Two equal rooms joined by two doors

The hard box 0 < x < 16, 0 < y < 6 has a thin hard wall at x = 8, open for 1 < y < 2 and 4 < y < 5. Bound the lowest levels of the continuum −∇².

Bounds, including those on the lowest level's shift, are rounded outwards (lower ones down, upper ones up). Gaps and the shift come from the printed numbers.

Without the wall, the first levels are 73π²/2304 = 0.3127 and 25π²/576 = 0.4283682. With the doors shut, the first is 25π²/576 = 0.4283682. At energy E, the mode sin qy with q = mπ/6 has κ = √(q² − E), and with unit value at the wall and zero at both ends, its slope drops there by D = 2κ coth 8κ.

Weinstein's method lowers the levels by relaxing ψ = 0 on the wall to the single condition ∫gψ dy = 0. Take g = 2 on (0, 0.75), 9 on (0.75, 1), 12 on (2, 2.25), 7 on (2.25, 3.75), 12 on (3.75, 4), 9 on (5, 5.25) and 2 on (5.25, 6), so that G = ∫g sin qy dy = [2 + 7 cos(3q/4) − 9 cos(q) + 12 cos(2q) − 5 cos(9q/4) + 5 cos(15q/4) − 12 cos(4q) + 9 cos(5q) − 7 cos(21q/4) − 2 cos(6q)]/q. At E = 0.422:

m | κ | D | G | G²/D ≤
1 | 0.3845053i | −11.715 | 18.1800 | −28.21
3 | 1.430 | 2.860 | −3.440 | 4.14
5 | 2.536 | 5.072 | 6.491 | 8.31
7 | 3.607 | 7.214 | 6.134 | 5.22
9 | 4.6674 | 9.335 | −6.177 | 4.09
11 | 5.723 | 11.45 | −2.463 | 0.53
13 | 6.776 | 13.55 | 2.205 | 0.36
15 | 7.827 | 15.65 | −1.387 | 0.13
17 | 8.877 | 17.75 | 4.572 | 1.18
19 | 9.927 | 19.85 | 4.642 | 1.09

The modes that the table skips have G = 0. The later terms add at most 1.55, for a total of at most −1.61. A negative total means that the constraint removes the one level below E, so λ₁ ≥ 0.422. From above, let ψ solve −∇²ψ = Eψ in each room. Across the doors it is piecewise linear, with 0 at the ends and 1 at 1.5 and 1 at 4.5. Its transform is F = [−2 sin(q) + 4 sin(3q/2) − 2 sin(2q) − 2 sin(4q) + 4 sin(9q/2) − 2 sin(5q)]/q². At E = 0.425:

m | κ | D | F | F²D ≤
1 | 0.388387i | −22.51 | 0.703 | −11.12
3 | 1.429 | 2.858 | 0.671 | 1.29
5 | 2.5355 | 5.071 | −0.612 | 1.90
7 | 3.6067 | 7.213 | −0.530 | 2.03
9 | 4.667 | 9.334 | 0.435 | 1.77
11 | 5.723 | 11.45 | 0.335 | 1.29
13 | 6.775 | 13.55 | −0.240 | 0.79
15 | 7.827 | 15.65 | −0.157 | 0.39
17 | 8.877 | 17.75 | 0.090 | 0.15
19 | 9.927 | 19.85 | 0.042 | 0.04

The modes that the table skips have F = 0. The later terms add at most 0.26, for a total of at most −1.21. This has the sign of ∫|∇ψ|² − Eψ², so λ₁ ≤ 0.425. With several functions of each kind the sums become matrices, whose negative eigenvalues count the levels. The first row below starts afresh, with a constant g on each piece of wall and a single hat function in each door, and later rows subdivide these, most finely near the wall's tips. Levels that the first row already fixes to within 0.05% are left out.

functions g, ψ | λ₁ | λ₃ | λ₅ | λ₁'s gap/shift | time
3, 2 | 0.4206 to 0.4246 | 0.858 to 0.876 | 1.198 to 1.243 | 75% | 70 ms
12, 6 | 0.4224 to 0.4238 | 0.8663 to 0.8720 | 1.237 to 1.241 | 26% | 0.1 s
22, 14 | 0.42285 to 0.42320 | 0.8682 to 0.8697 | 1.238 to 1.240 | 6.6% | 0.2 s
46, 34 | 0.423007 to 0.423034 | 0.8689 to 0.8691 | 1.238 to 1.239 | 0.51% | 0.3 s

The shift of λ₁ from the shut room is 0.005334 to 0.005362, and the table divides by the first. This shift is also the splitting from the lowest odd state, since that ignores the doors.